A lower bound from overlapping impurity models for a ring of 13 sites in the Hubbard model

The 13 sites have one orbital each, and the 13 bonds are 1–2–…–13 and 1–13. The Hamiltonian is H = −t Σ hᵢⱼ + U Σ nᵢ↑nᵢ↓, where hᵢⱼ = Σσ (c†ᵢσ cⱼσ + h.c.) hops along a bond. Here t = 1 and U = 4, so energies are in units of t.

We bound E₀, the lowest energy of this finite lattice model with seven electrons, by writing H as small impurity models plus free electrons.

Bounds are rounded outwards (lower ones down, upper ones up). Gaps and their percentages come from the printed numbers.

The one-electron levels are −2, −1.771 (twice), −1.136 (twice), −0.241 (twice), 0.709 (twice), 1.497 (twice) and 1.942 (twice), so seven free electrons leave an open shell, with one in the two orbitals at −1.136. The best determinant found gives −8.923 and a Lanczos vector of spin 1/2 over 204,490 determinants gives E₀ ≤ −10.074. The difference, 1.151, serves as the correlation energy.

Let P be the spin-summed density matrix of free electrons at a temperature τ. For τ = 2, the best of seven tried for single sites, the chemical potential is −2.22 and the occupations, each rounded from its full value, are 0.94, 0.89 (×2), 0.73 (×2), 0.54 (×2), 0.37 (×2), 0.27 (×2) and 0.22 (×2). In P, site i is tied to just one other orbital, its bath fᵢ ∝ Σ Pᵢⱼcⱼ over j ≠ i. Since 4n↑n↓ = 2(n − 1)² + 2(n − 1), we take from H, for each site, the two-orbital piece 2(nᵢ − 1)² − vΣσ(c†ᵢσfᵢσ + h.c.) + a(nᵢ − 1) + b(Σσ f†ᵢσfᵢσ − 1), with fᵢ normalized. What remains has no interaction, and the lowest energies of all the parts add up to a lower bound, although the fᵢ overlap. A piece's lowest energy is taken over all electron numbers. Below, fᵢ is row i of 100P, rounded and without its smallest entries, for the first of the equivalent sites; v, a and b are tuned; and the slack is the piece's mean in the symmetry-averaged trial state less its bound.

sites | fᵢ ∝ | v | a | b | energy ≥ | slack
1, 2, 3, 4, 5, 6, 7, 8, 9, 10, 11, 12, 13 | 18c₂ + 18c₁₃ + 2c₃ + 2c₁₂ | 0.69 | 2.38 | 0.38 | −1.0742 | 0.059

The 13 pieces add up to at least −13.9646. H's one-body matrix less theirs has eigenvalues e = −3.1516, −2.9865 (twice), −2.7146 (twice), −2.7022 (twice), −2.7005 (twice), −2.6638 (twice) and −2.5966 (twice), and the remainder is Σ e(n − 1) over those orbitals, plus (U/2)(7 − 13) = −12. With 7 electrons Σ e(n − 1) is at least 14.916, so E₀ ≥ −12 + 14.916 − 13.9646 = −11.0486. The 13 pieces' slacks add up to 0.767, which is 79% of the 0.9746 between this and the upper bound.

With P unrounded, τ sets how far the baths reach. A piece can also be a bond with its baths (orthogonalized to it and each other), any one-body terms and tuned shares of U. Each bound is found and verified in about 0.03 s for sites and 0.07 s for bonds, and gaps are shares of the correlation energy.

τ | neighbours' share of Σ Pᵢⱼ², i ≠ j | E₀ ≥ from 13 sites | gap | E₀ ≥ from 13 bonds | gap
0.1 | 66% | −11.614 | 134% | −11.245 | 102%
0.2 | 71% | −11.407 | 116% | −11.083 | 88%
0.3 | 77% | −11.292 | 106% | −11.043 | 84%
0.5 | 85% | −11.192 | 97% | −11.027 | 83%
0.7 | 91% | −11.095 | 89% | −10.934 | 75%
1 | 95% | −11.006 | 81% | −10.860 | 68%
2 | 99% | −11.003 | 81% | −10.854 | 68%

At τ = 2, the 13 connected triples with their baths (up to six orbitals, 2.0 s) give E₀ ≥ −10.523, a gap of 39%. Without baths, the bounds and gaps are −12.220 (186%) for sites, −12.214 (186%) for bonds, −11.044 (84%) for triples and −10.838 (66%) for connected sets of four. At best, −10.523 ≤ E₀ ≤ −10.074. At other U, the best of those temperatures give:

U | best determinant | E₀ ≤ | τ | E₀ ≥ from sites | gap | τ | E₀ ≥ from bonds | gap
0.5 | −11.7592 | −11.7914 | 2 | −12.0005 | 649% | 2 | −11.9759 | 573%
1 | −11.300 | −11.423 | 2 | −11.782 | 292% | 1 | −11.737 | 255%
2 | −10.392 | −10.836 | 1 | −11.396 | 126% | 1 | −11.342 | 114%
8 | −8.296 | −9.344 | 2 | −10.700 | 129% | 2 | −10.400 | 101%